Extinction rate of an epidemic with a latent stage

Each site of an infinite chain is empty (0) or holds a particle (exposed, E, or infectious, I). Strings of adjacent sites change as follows:
I → 0 at rate 1
E → I at rate 0.75
I0 → IE and 0I → EI at rate 0.5 each
II → 00 at rate 1
Bound the gap α above the empty state: the supremum of the rates at which the mean particle number decays exponentially from every finite start.

Bounds are rounded outwards (lower ones down, upper ones up). The percentage width comes from the printed bounds.

Let [w] count the occurrences of a pattern w, with * for any site, and let a prime denote the expected rate of change. Empty sites can be eliminated, as in [E0] = [E] − [EE] − [EI]. Then
[E]′ = −0.75[E] + [I] − 0.5[EI] − 0.5[IE] − [II]
[I]′ = 0.75[E] − [I] − 2[II]
[EE]′ = −1.5[EE] + 0.5[E*I] − 0.5[EEI] − 0.5[EII] + 0.5[I*E] − 0.5[IEE] − 0.5[IIE]
[EI]′ = 0.5[I] + 0.75[EE] − 2.25[EI] − 0.5[II] − [EII] + 0.5[I*I] − 0.5[IEI] − 0.5[III]
[IE]′ = 0.5[I] + 0.75[EE] − 2.25[IE] − 0.5[II] + 0.5[I*I] − 0.5[IEI] − [IIE] − 0.5[III]
[II]′ = 0.75[EI] + 0.75[IE] − 3[II] − 2[III]

Lower bounds. These equations need not close. It is enough to find a combination F, at least a multiple of the particle number, with F′ ≤ −γF in every finite configuration; then α ≥ γ.
- F = [E] + [I] has F′ = −0.5[EI] − 0.5[IE] − 3[II]. On the configurations E, I, EE, EI, IE, II, −F′/F is 0, 0, 0, 0.25, 0.25, 1.50. In general −F′ = 0.5[EI] + 0.5[IE] + 3[II] ≥ 0, which does not show decay.
- F = 100[E] + 74[I] − 46[EE] − 40[EI] − 40[IE] − 43[II] = 54[E] + 31[I] + 40[0E] + 43[0I] + 6[E0] + 9[EI] has F′ = −19.5[E] − 14[I] + 9[EE] + 7.75[EI] + 7.75[IE] − 79[II] − 23[E*I] + 23[EEI] + 63[EII] − 23[I*E] − 40[I*I] + 23[IEE] + 40[IEI] + 63[IIE] + 126[III]. On the configurations E, I, EE, EI, IE, II, −F′/F is 0.20, 0.19, 0.19, 0.19, 0.19, 1.02. In general −F′ − 0.18F = 0.4[E] + 0.68[I] + 0.55[0E] + 0.55[E0] + 0.38[EE] + 0.74[II] + 46[0II] + 23[E0I] + 6[EII] + 23[I0E] + 40[I0I] + 40[II0] ≥ 0, so α ≥ 0.18.

Upper bounds. Ending the process once its particles span more than 2 sites only speeds the decay. The shapes E, I, EE, EI, IE, II then have the generator G = [[−0.75,0.75,0,0,0,0], [0,−2,0,0.5,0.5,0], [0,0,−1.5,0.75,0.75,0], [1,0,0,−2.25,0,0.75], [1,0,0,0,−2.25,0.75], [0,2,0,0,0,−4]]. The vector f = (22, 9, 20, 14, 14, 5) has −Gf = (9.75, 4, 9, 5.75, 5.75, 2) ≤ 0.450f, so α ≤ 0.450. Widths 1, 2, 3, 5, 7 with f optimized give 0.750, 0.439, 0.318, 0.261, 0.2489 (the last in 2 s).

An F with F′ ≥ −γF likewise gives α ≤ γ. Linear programs over the patterns up to each length, verified in integers, give:
length | α ≥ | α ≤ | seconds
1 | none | 3.00 | 0.2
2 | 0.193 | 0.446 | 0.2
3 | 0.236 | 0.306 | 0.3
4 | 0.2442 | 0.269 | 0.7
5 | 0.2455 | 0.2554 | 7

So 0.2455 ≤ α ≤ 0.2489, a width of 1.4% of the upper bound. Of the lengths tried, 2 is the first to prove exponential extinction.